The one-electron bond of charges 0.75 and 0.525, over all distances

In atomic units and in the continuum, h = −∇²/2 − 0.75/r₁ − 0.525/r₂ has the ground-state energy ε when its centres are fixed R apart. Bound E, the least value of ε + 0.39375/R.

Final and intermediate bounds are rounded outwards (lower ones down, upper ones up), with their coefficients and those of P rounded in the safe direction. The gap comes from the printed bounds.

1. Local energies at a few distances. Put ξ = (r₁ + r₂)/R, η = (r₂ − r₁)/R, x = (1 − η)/2 and ψ = (ξ + c)^σ·e^(βη − pξ)P(x), with σ = 1.275R/(2p) − 1. Then hψ/ψ + 2p²/R² = (GP/P − f)/(2r₁r₂), where y = 1/(ξ + c),
f = σ[2pc + σ + 1 − 2(p(c² − 1) + cσ)y + (σ − 1)(c² − 1)y²] and GP = x(1 − x)(4(p² − β²)P + 4βP′ − P″) + (1 − 2x)((2β − 0.225R)P − P′).
By Barta's inequality, P > 0 and GP ≥ P·max f prove that h is at least −2p²/R². P comes from the power series, and a polynomial is nonnegative on [0, 1] if its coefficients' running sums are.
R = 1.2, p = 0.688: σ = 1.53/1.376 − 1 ≈ 0.11192, and c = 0.94 gives f ≤ 0.2693 − 0.0056y + 0.0116y² ≤ 0.2695 for 0 < y ≤ 1/1.94. With β = 0.2, P = 1 − 0.14x + 0.27x² + 0.02x³ has GP − 0.2695P = 0.0005 + 0.020906x + 0.00668636x² + 0.49369416x³ − 0.486544x⁴ − 0.03466752x⁵ ≥ 0. So R²ε ≥ −0.946688.
R = 1.6, p = 0.873: σ = 2.04/1.746 − 1 ≈ 0.16838, and c = 0.926 gives f ≤ 0.4690 − 0.0106y + 0.0200y² ≤ 0.469 for 0 < y ≤ 1/1.926. With β = 0.2, P = 1 − 0.429x + 0.4478x² − 0.0599x³ + 0.0589x⁴ has GP − 0.469P = 0.000157x + 0.000104436x² + 0.0010839288x³ + 0.0232643268x⁴ + 0.1499637008x⁵ − 0.1701335924x⁶ ≥ 0. So R²ε ≥ −1.524258.
R = 2.2, p = 1.14: σ = 2.805/2.28 − 1 ≈ 0.23026, and c = 0.9 gives f ≤ 0.756 + 0.005y + 0.034y² ≤ 0.769 for 0 < y ≤ 1/1.9. With β = 0.3, P = 1 − 0.664x + 0.736x² − 0.158x³ + 0.155x⁴ has GP − 0.769P = 0.000496x + 0.0008384x² + 0.012912x³ + 0.0175304x⁴ + 0.7378692x⁵ − 0.749952x⁶ ≥ 0. So R²ε ≥ −2.5992.
R = 3.2, p = 1.55: σ = 4.08/3.1 − 1 ≈ 0.31613, and c = 0.9 gives f ≤ 1.299 + 0.007y + 0.042y² ≤ 1.315 for 0 < y ≤ 1/1.9. With β = 0.6, P = 1 − 0.84x + 1.05x² − 0.2x³ + 0.36x⁴ + 0.07x⁵ + 0.1x⁶ has GP − 1.315P = 0.005 + 0.0154x + 0.05285x² − 0.0397x³ + 0.0249x⁴ + 0.05515x⁵ + 2.28x⁶ − 1.2909x⁷ − 0.817x⁸ ≥ 0. So R²ε ≥ −4.805.
R = 4.6, p = 2.08: σ = 5.865/4.16 − 1 ≈ 0.40986, and c = 0.9 gives f ≤ 2.113 + 0.022y + 0.046y² ≤ 2.138 for 0 < y ≤ 1/1.9. With β = 1.2, P = 1 − 0.78x + 1.03x² + 0.06x³ + 0.61x⁴ + 0.44x⁵ + 0.46x⁶ + 0.37x⁷ has GP − 2.138P = 0.007 − 0.00546x + 0.054042x² − 0.024744x³ + 0.213438x⁴ − 0.16734x⁵ + 0.358468x⁶ + 18.593102x⁷ − 14.481204x⁸ − 4.271872x⁹ ≥ 0. So R²ε ≥ −8.6528.
R = 6.8, p = 2.96: σ = 8.67/5.92 − 1 ≈ 0.46453, and c = 0.9 gives f ≤ 3.156 + 0.135y + 0.048y² ≤ 3.241 for 0 < y ≤ 1/1.9. With β = 1.9, P = 1 − 0.971x + 1.921x² + 1.115x³ + 3.712x⁴ + 5.455x⁵ + 8.04x⁶ + 10.21x⁷ has GP − 3.241P = 0.003641x − 0.0023654x² + 0.0005038x³ + 0.0125896x⁴ + 0.0207358x⁵ + 0.0684152x⁶ + 755.160034x⁷ − 544.809512x⁸ − 210.391344x⁹ ≥ 0. So R²ε ≥ −17.5232.

2. Between them. R²ε is concave, since in units of R the operator R²h is linear in R. So it lies above its chords, and for U = ε + 0.39375/R:
R ≤ 0.89: the united atom gives R²ε ≥ −0.8128125R², and U ≥ −0.3704.
0.89 to 1.2: R²ε ≥ 0.2257 − 0.9770R, so U ≥ 0.2257/R² − 0.58325/R ≥ −0.3704, with the minimum at R = 0.89.
1.2 to 1.6: R²ε ≥ 0.7861 − 1.4440R, so U ≥ 0.7861/R² − 1.05025/R ≥ −0.3508, with the minimum at R ≈ 1.50.
1.6 to 2.2: R²ε ≥ 1.3423 − 1.7916R, so U ≥ 1.3423/R² − 1.39785/R ≥ −0.3640, with the minimum at R ≈ 1.92.
2.2 to 3.2: R²ε ≥ 2.2535 − 2.2058R, so U ≥ 2.2535/R² − 1.81205/R ≥ −0.3643, with the minimum at R ≈ 2.49.
3.2 to 4.6: R²ε ≥ 3.9902 − 2.7485R, so U ≥ 3.9902/R² − 2.35475/R ≥ −0.3475, with the minimum at R ≈ 3.39.
4.6 to 6.8: R²ε ≥ 9.8944 − 4.032R, so U ≥ 9.8944/R² − 3.63825/R ≥ −0.3345, with the minimum at R ≈ 5.44.
R ≥ 6.8: ε rises with R (Lieb and Simon), so U ≥ −17.5232/6.8² ≥ −0.3790.
The least of these gives E ≥ −0.379.

3. A trial state at R = 2. Take e^(−0.98ξ)Y with Y = 1 + 0.3η + 0.2η². The volume element is (ξ² − η²)dξ dη. So for charges Z₁ and Z₂ and a decay rate w in ξ, ⟨h⟩ = 2⟨w²(ξ² − 1) + (1 − η²)Y′²/Y² − R(Z₁ + Z₂)ξ − R(Z₁ − Z₂)η⟩/(R²⟨ξ² − η²⟩), with separate averages over ξ and η. The weight e^(−1.96ξ) on ξ > 1 gives ⟨ξ⟩ = 74/49 and ⟨ξ²⟩ = 6101/2401. Also
Y² = 1 + 0.6η + 0.49η² + 0.12η³ + 0.04η⁴ and (1 − η²)Y′² = 0.09 + 0.24η + 0.07η² − 0.24η³ − 0.16η⁴.
The weight Y² has mean 1757/1500 on |η| < 1, and gives ⟨η⟩ = 48/251, ⟨η²⟩ = 4589/12299 and ⟨(1 − η²)Y′²/Y²⟩ = 122/1757. So
⟨h⟩ ≈ 2(0.98²·1.541 + 0.069437 − 2.55·1.5102 − 0.45·0.19124)/(2²(2.5410 − 0.37312)), and ⟨h⟩ ≤ −0.5506. Hence E ≤ −0.5506 + 0.39375/2 ≤ −0.3537.

Result: −0.379 ≤ E ≤ −0.3537. The gap is 34.9% of the trial state's bond energy, 0.07245. Numerical separation gives −0.3541 (uncertified), 0.0249 above the lower bound and 0.0004 below the upper. Against the separated limit −0.28125, the bond is worth between 0.07245 and 0.09775. The weakest stretch starts at R = 6.8.